Blume–Emery–Griffiths model on the fcc lattice, with J₁, J₂, J₃, K₁ and D

The infinite fcc lattice consists of the integer points (x, y, z) with x + y + z even, with metric R² = x² + y² + z². Each site has a spin S = 0 or ±1, and H = Σ J SᵢSⱼ + Σ K Sᵢ²Sⱼ² + Σ D Sᵢ², counting each pair once, with couplings labelled by symmetry class.

class | R² | example | pairs per site
1 | 2 | (0,0,0) to (1,1,0) | 6
2 | 4 | (0,0,0) to (2,0,0) | 3
3 | 6 | (0,0,0) to (2,1,1) | 12

Bound the ground-state energy per site, E₀, for (J₁, J₂, J₃, K₁, D) = (6, −1, −3, −2, −1), (−3, −1, 1, −2, −1), (3, −2, −1, 3, 4), (4, 2, 1, 4, −1), (4, 1, 1, 3, −1), (6, 5, 2, 2, 5) and (−12, 1, 2, 4, 13).

With spatial averages Q = ⟨S²⟩, C = ⟨SᵢSⱼ⟩ and X = ⟨Sᵢ²Sⱼ²⟩, the energy per site is E = 6J₁C₁ + 3J₂C₂ + 12J₃C₃ + 6K₁X₁ + DQ. An inequality that holds in every state of a small cluster can be averaged over all the cluster's symmetry images. That makes it a linear constraint on these moments in any configuration, periodic or not. Below, a, b, c, … are the values on a cluster's sites, in order, and brackets give the classes of their pairs. Each step adds a constraint that the last optimum violates, and minimizes E again. The steps were picked from a wider search, with the final certificate known.

For (6, −1, −3, −2, −1), E = −Q + 36C₁ − 3C₂ − 36C₃ − 12X₁. Term by term, E ≥ −88 at the moments (Q, C₁, C₂, C₃, X₁) = (1, −1, 1, 1, 1).
On the triangle a (2,0,0), b (1,1,0), c (0,−1,1) [ab in class 1; ac, bc in 3], the integer N = a+b−2c has ⟨N⟩ = 0 and ⟨N²⟩ = 6Q + 2C₁ − 8C₃, so N(N−1) ≥ 0 gives L₁ = 3Q + C₁ − 4C₃ ≥ 0. It was −2 at the last optimum; now linear programming gives E ≥ −70 at (1, −1, 1, 1/2, 1).
On the right triangle a (0,0,0), b (2,0,0), c (0,1,1) [ac in 1; ab in 2; bc in 3], (a−2b+c)(a−2b+c−1) ≥ 0 gives L₂ = 3Q + C₁ − 2C₂ − 2C₃ ≥ 0. It was −1; now E ≥ −137/2 at (1, −1, 1/2, 1/2, 1).
On (0,0,0), (1,1,0), (1,0,1) [all pairs in class 1], 2a² + 2b² + 2c² + 3ab + 3ac + 3bc − a²b² − a²c² − b²c² ≥ 0 in all 3³ states, so L₃ = 2Q + 3C₁ − X₁ ≥ 0. It was −2; now E ≥ −51 at (1, −1/3, 2/3, 2/3, 1).
On the sites of L₁, a² + b² + ab − ac − bc − a²b² ≥ 0 in all 3³ states, so L₄ = 2Q + C₁ − 2C₃ − X₁ ≥ 0. It was −2/3; now E ≥ −242/5 at (1, −3/5, 3/5, 3/5, 1/5).
On (0,0,0), (1,1,0) [in class 1], −a² − b² + a²b² ≥ −1 in all 3² states, so L₅ = 1 − 2Q + X₁ ≥ 0. It was −4/5; now E ≥ −40 at (1, −1/3, 1, 1/3, 1).
On the sites of L₂, a² + c² − ab + ac − bc − a²c² ≥ 0 in all 3³ states, so L₆ = 2Q + C₁ − C₂ − C₃ − X₁ ≥ 0. It was −2/3; now E ≥ −38 at (1, −1/3, 1/3, 1/3, 1).
The certificate is E + 38 = (11/2)L₃ + (33/2)L₄ + 13L₅ + 3L₆ + 25(1 − Q), in which no term is negative. From above, a search of periodic cells suggests S = −1 where 2x + z ≡ 0, 1 mod 4; otherwise S = +1 (4-site cell). Per cell SᵢSⱼ sums to −8 over 24, 4 over 12 and 16 over 48 pairs, which matches the optimum, so E₀ = −38.
Relative to the ordering energy (a uniformly random configuration’s energy minus this one’s), −6 + 38 = 32, the gap went 156%, 100%, 95%, 41%, 33%, 6.3%, 0, and dropping one constraint reopens it to 34% (L₃), 34% (L₄), 33% (L₅) or 6.3% (L₆). For general couplings the multipliers are (4J₁ + J₂ + 4J₃)/2 on L₃, (3J₂ − 12J₃)/2 on L₄, 2J₁ − J₂ − 4J₃ + 6K₁ on L₅, −3J₂ on L₆ and −12K₁ − D on (1 − Q). Varying K₁ alone, the proof holds for −25/6 ≤ K₁ ≤ 1/12.

For (−3, −1, 1, −2, −1), E = −Q − 18C₁ − 3C₂ + 12C₃ − 12X₁. With L₁ to L₆, E ≥ −46 at (1, 1, 1, −1, 1).
On (0,0,0), (1,1,0), (−1,0,1) [ab, ac in 1; bc in 3], (2a−b−c)(2a−b−c−1) ≥ 0 gives L₇ = 3Q − 4C₁ + C₃ ≥ 0. It was −2; now E ≥ −37 at (1, 1/2, 1, −1, 1).
On the sites of L₂, (2a−b−c)(2a−b−c−1) ≥ 0 gives L₈ = 3Q − 2C₁ − 2C₂ + C₃ ≥ 0. It was −1; now E ≥ −71/2 at (1, 1/2, 1/2, −1, 1).
On the sites of L₇, 2a² + b² + c² − 2ab − 2ac + 2bc − a²b² − a²c² ≥ 0 in all 3³ states, so L₉ = 2Q − 2C₁ + C₃ − X₁ ≥ 0. It was −1; now E ≥ −28 at (1, 0, 1, −1, 1).
On the sites of L₂, a² + c² − ab − ac + bc − a²c² ≥ 0 in all 3³ states, so L₁₀ = 2Q − C₁ − C₂ + C₃ − X₁ ≥ 0. It was −1; now E ≥ −25 at (1, 0, 0, −1, 1).
On (1,2,−1), (0,0,0), (2,1,1) [all pairs in class 3], ab + ac + bc ≥ −1 in all 3³ states, so L₁₁ = 1 + 3C₃ ≥ 0. It was −2; now E ≥ −24 at (1, 1/3, 1/3, −1/3, 1).
The certificate is E + 24 = (15/2)L₉ + 3L₁₀ + (1/2)L₁₁ + 22(1 − Q) + (3/2)(1 − X₁). Take S = −1 where z ≡ 0, 1 mod 4; otherwise S = +1 (4-site cell). Per cell SᵢSⱼ sums to 8 over 24, 4 over 12 and −16 over 48 pairs, which matches the optimum, so E₀ = −24.
Relative to the ordering energy, −6 + 24 = 18, the gap went 122%, 72%, 64%, 22%, 5.6%, 0, and dropping one constraint reopens it to 28% (L₉), 11% (L₁₀) or 5.6% (L₁₁). The simpler choice of S = −1 everywhere has moments (1, 1, 1, 1, 1), so the certificate's nonzero term is L₁₁ = 4, and it lies (1/2)·4 = 2 above the lower bound.

For (3, −2, −1, 3, 4), E = 4Q + 18C₁ − 6C₂ − 12C₃ + 18X₁. With L₁ to L₁₁, E ≥ −37/4 at (1/2, −1/3, 7/24, 7/24, 0).
On the sites of L₅, ab + a²b² ≥ 0 in all 3² states, so L₁₂ = C₁ + X₁ ≥ 0. It was −1/3; now E ≥ −24/5 at (3/5, −1/5, 2/5, 2/5, 1/5).
On the rectangle a (0,0,0), b (2,0,0), c (0,1,1), d (2,1,1) [ac, bd in 1; ab, cd in 2; ad, bc in 3], N = b+d−a−c has ⟨N⟩ = 0 and ⟨N²⟩ = 4Q + 4C₁ − 4C₂ − 4C₃, so N(N−1) ≥ 0 gives L₁₃ = Q + C₁ − C₂ − C₃ ≥ 0. It was −2/5; now E ≥ −13/4 at (1/2, 0, 1/8, 3/8, 0).
On the tetrahedron a (0,−1,−1), b (2,0,0), c (1,1,0), d (1,0,1), add these lines, whose means follow the arrows:
  2a² → 2Q
  bc + bd + cd → 3C₁
  −2(ab + ac + ad) → −6C₃
  b²c² + b²d² + c²d² → 3X₁
Over 3⁴ states the least sum is 0, so L₁₄ = 2Q + 3C₁ − 6C₃ + 3X₁ ≥ 0. It was −5/4; now E ≥ −2 at (1/2, 0, 1/3, 1/6, 0).
On the regular tetrahedron a (0,0,0), b (1,1,0), c (1,0,1), d (0,1,1), add:
  −(a² + b² + c² + d²) → −4Q
  a²b² + a²c² + a²d² + b²c² + b²d² + c²d² → 6X₁
Over 3⁴ states the least sum is −1, so L₁₅ = 1 − 4Q + 6X₁ ≥ 0. It was −1; now E ≥ −1 at (1/4, 0, 1/6, 1/12, 0).
The certificate is E + 1 = 9L₁₂ + 6L₁₃ + L₁₄ + L₁₅. Take S = −1 where 2x + z ≡ 0 mod 4; S = +1 for 2; otherwise S = 0 (4-site cell). Per cell SᵢSⱼ sums to −4 over 24, 2 over 12 and 8 over 48 pairs, and the moments are (1/2, −1/6, 1/6, 1/6, 1/6), so E₀ = −1.
Relative to the ordering energy, 32/3 + 1 = 35/3, the gap went 71%, 33%, 19%, 8.6%, 0, and dropping one constraint reopens it to 13% (L₁₂), 19% (L₁₃), 8.6% (L₁₄) or 8.6% (L₁₅). The simpler choice of S = 0 everywhere has moments (0, 0, 0, 0, 0), so the certificate's nonzero term is L₁₅ = 1, and it lies 1 above the lower bound.

For (4, 2, 1, 4, −1), E = −Q + 24C₁ + 6C₂ + 12C₃ + 24X₁. With L₁ to L₁₅, E ≥ −32/3 at (2/3, −1/3, −1, −1/3, 1/3).
On (0,0,0), (2,0,0), (1,2,1) [ab in 2; ac, bc in 3], ab + ac + bc ≥ −1 in all 3³ states, so L₁₆ = 1 + C₂ + 2C₃ ≥ 0. It was −2/3; now E ≥ −20/3 at (2/3, −1/3, −1, 0, 1/3).
On a (1,−1,0), b (0,0,0), c (2,0,0), d (1,1,0), e (1,0,1), add:
  a² + b² + c² + d² → 4Q
  2(ab + ac + bd + cd) + ae + be + ce + de → 12C₁
  2(ad + bc) → 4C₂
Over 3⁵ states the least sum is 0, so L₁₇ = Q + 3C₁ + C₂ ≥ 0. It was −4/3; now E ≥ −23/4 at (1/4, 0, −1/4, −1/3, 0).
On a (1,0,−1), b (1,−1,0), c (0,0,0), d (2,0,0), e (0,1,1), f (2,1,1), add:
  4(e² + f²) + 2(c² + d²) → 12Q
  6(ce + df) + 3(ac + ad + bc + bd) + 2ab → 26C₁
  8ef + 4cd → 12C₂
  6(cf + de) + 4(ae + af + be + bf) → 28C₃
  2a²b² + a²c² + a²d² + b²c² + b²d² → 6X₁
Over 3⁶ states the least sum is 0, so L₁₈ = 6Q + 13C₁ + 6C₂ + 14C₃ + 3X₁ ≥ 0. It was −14/3; now E ≥ −7/4 at (1/4, 0, −1/4, 0, 0).
The certificate is E + 7/4 = (72/7)L₁₂ + (7/4)L₁₅ + (6/7)L₁₇ + (6/7)L₁₈ + (9/14)X₁. Take S = −1 at (0,0,0); S = +1 at (0,0,2); otherwise S = 0, with periods (2,2,0), (2,0,2), (0,2,2) (8-site cell). Per cell SᵢSⱼ sums to 0 over 48, −6 over 24 and 0 over 96 pairs, which matches the optimum, so E₀ = −7/4.
Relative to the ordering energy, 10 + 7/4 = 47/4, the gap went 76%, 42%, 34%, 0, and dropping one constraint reopens it to 12% (L₁₂), 15% (L₁₅), 4.6% (L₁₇) or 34% (L₁₈). As C₁ = L₁₂ − X₁, any configuration within ε of E₀ has −(14/9)ε ≤ C₁ ≤ (7/72)ε.

For (4, 1, 1, 3, −1), E = −Q + 24C₁ + 3C₂ + 12C₃ + 18X₁. With L₁ to L₁₈, E ≥ −14/3 at (2/3, −1/3, 2/3, −1/3, 1/3).
On a (1,2,−1), b (0,0,0), c (2,0,0), d (1,1,0), e (0,1,1), f (2,1,1), add:
  4(a² + d²) + 2(b² + c² + e² + f²) → 16Q
  9ad + 6(bd + cd + de + df) + 4(be + cf) → 41C₁
  4(bc + ef) → 8C₂
  6(ab + ac + ae + af) + 4(bf + ce) → 32C₃
  a²d² → X₁
Over 3⁶ states the least sum is 0, so L₁₉ = 16Q + 41C₁ + 8C₂ + 32C₃ + X₁ ≥ 0. It was −8; now E ≥ −17/8 at (5/8, −1/4, 1/8, −1/32, 1/4).
On the sites of L₃, −a² − b² − c² + a²b² + a²c² + b²c² ≥ −1 in all 3³ states, so L₂₀ = 1 − 3Q + 3X₁ ≥ 0. It was −1/8; now E ≥ −2 at (1/2, −1/6, 0, −1/24, 1/6).
The certificate is E + 2 = (69/8)L₁₂ + L₁₅ + (3/8)L₁₉ + L₂₀. Take S = −1 at (0,0,0); S = +1 at (0,1,1); otherwise S = 0, with periods (2,0,0), (0,2,0), (0,0,2) (4-site cell). Per cell SᵢSⱼ sums to −4 over 24, 6 over 12 and −8 over 48 pairs, and the moments are (1/2, −1/6, 1/2, −1/6, 1/6), so E₀ = −2.
Relative to the ordering energy, 22/3 + 2 = 28/3, the gap went 29%, 1.3%, 0, and dropping one constraint reopens it to 8.8% (L₁₂), 3.6% (L₁₅), 29% (L₁₉) or 1.3% (L₂₀). The simpler choice of S = 0 everywhere has moments (0, 0, 0, 0, 0), so the certificate's nonzero terms are L₁₅ = 1 and L₂₀ = 1, and it lies 1 + 1 = 2 above the lower bound.

For (6, 5, 2, 2, 5), E = 5Q + 36C₁ + 15C₂ + 24C₃ + 12X₁. With L₁ to L₂₀, E ≥ −53/12 at (2/3, 1/12, −11/12, −1/24, 1/3).
On a (0,0,0), b (−1,1,0), c (1,1,0), d (0,2,0), e (−1,0,1), f (1,0,1), add:
  b² + c² + d² + e² + f² → 5Q
  2(bd + be + cd + cf) + ab + ac + ae + af → 12C₁
  2(bc + ef) + ad → 5C₂
  2(bf + ce + de + df) → 8C₃
Over 3⁶ states the least sum is 0, so L₂₁ = 5Q + 12C₁ + 5C₂ + 8C₃ ≥ 0. It was −7/12; now E ≥ −3 at (1/2, −25/174, −2/29, −25/464, 1/6).
The certificate is E + 3 = L₁₅ + 2L₂₀ + 3L₂₁. Take S = −1 at (0,0,0); S = +1 at (0,2,0); otherwise S = 0, with periods (1,0,1), (1,2,−1), (−1,2,1) (4-site cell). Per cell SᵢSⱼ sums to 0 over 24, −6 over 12 and 0 over 48 pairs, and the moments are (1/2, 0, −1/2, 0, 1/6), so E₀ = −3.
Relative to the ordering energy, 26/3 + 3 = 35/3, the gap went 12%, 0, and dropping one constraint reopens it to 2.9% (L₁₅), 2.1% (L₂₀) or 12% (L₂₁). The simpler choice of S = 0 everywhere has moments (0, 0, 0, 0, 0), so the certificate's nonzero terms are L₁₅ = 1 and L₂₀ = 1, and it lies 1 + 2·1 = 3 above the lower bound.

For (−12, 1, 2, 4, 13), E = 13Q − 72C₁ + 3C₂ + 24C₃ + 24X₁. With L₁ to L₂₁, E ≥ −67/3 at (2/3, 1/2, −1, 0, 1/3).
On the sites of L₅, −ab + a²b² ≥ 0 in all 3² states, so L₂₂ = −C₁ + X₁ ≥ 0. It was −1/6; now E ≥ −69/4 at (3/4, 1/2, −1, 0, 1/2).
On the centred triangle a (0,1,−1), b (−1,−1,0), c (0,0,0), d (1,0,1), add:
  2c² + a² + b² + d² → 5Q
  −3(ac + bc + cd) → −9C₁
  2(ab + ad + bd) → 6C₃
Over 3⁴ states the least sum is 0, so L₂₃ = 5Q − 9C₁ + 6C₃ ≥ 0. It was −3/4; now E ≥ −180/11 at (9/11, 7/11, −1, 3/11, 7/11).
On the sites of L₂₃, add:
  6c² + a² + b² + d² → 9Q
  −4(ac + bc + cd) → −12C₁
  2(ab + ad + bd) → 6C₃
  −(a²c² + b²c² + c²d²) → −3X₁
Over 3⁴ states the least sum is 0, so L₂₄ = 3Q − 4C₁ + 2C₃ − X₁ ≥ 0. It was −2/11; now E ≥ −57/4 at (3/4, 1/2, −1, 1/8, 1/2).
On the regular octahedron a (1,0,−1), b (1,−1,0), c (0,0,0), d (2,0,0), e (1,1,0), f (1,0,1), add:
  −4(a² + b² + c² + d² + e² + f²) → −24Q
  −3(ab + ac + ad + ae + bc + bd + bf + ce + cf + de + df + ef) → −36C₁
  4(af + be + cd) → 12C₂
  3(a²b² + a²c² + a²d² + a²e² + b²c² + b²d² + b²f² + c²e² + c²f² + d²e² + d²f² + e²f²) → 36X₁
Over 3⁶ states the least sum is −12, so L₂₅ = 1 − 2Q − 3C₁ + C₂ + 3X₁ ≥ 0. It was −3/2; now E ≥ −39/4 at (3/4, 1/2, 1/2, 1/8, 1/2).
On the sites of L₁₃, N = a−b−c+d has ⟨N⟩ = 0 and ⟨N²⟩ = 4Q − 4C₁ − 4C₂ + 4C₃, so N(N−1) ≥ 0 gives L₂₆ = Q − C₁ − C₂ + C₃ ≥ 0. It was −1/8; now E ≥ −9 at (2/3, 4/9, 1/3, 1/9, 4/9).
The certificate is E + 9 = (9/2)L₂₂ + (1/2)L₂₃ + (15/2)L₂₄ + 9L₂₅ + 6L₂₆. Take S = −1 where z ≡ 0, 1 mod 6; S = +1 for 3, 4; otherwise S = 0 (6-site cell). Per cell SᵢSⱼ sums to 16 over 36, 6 over 18 and 8 over 72 pairs, which matches the optimum, so E₀ = −9.
Relative to the ordering energy, 58/3 + 9 = 85/3, the gap went 47%, 29%, 26%, 19%, 2.6%, 0, and dropping one constraint reopens it to 2.4% (L₂₂), 1.8% (L₂₃), 4.1% (L₂₄), 19% (L₂₅) or 2.6% (L₂₆). As Q = 2/3 + (11/6)L₂₂ + (1/6)L₂₃ − (1/6)L₂₄ − (2/3)L₂₅ − (2/3)L₂₆, any configuration within ε of E₀ has 2/3 − (1/9)ε ≤ Q ≤ 2/3 + (11/27)ε.

The searches whose results were kept took 1 s.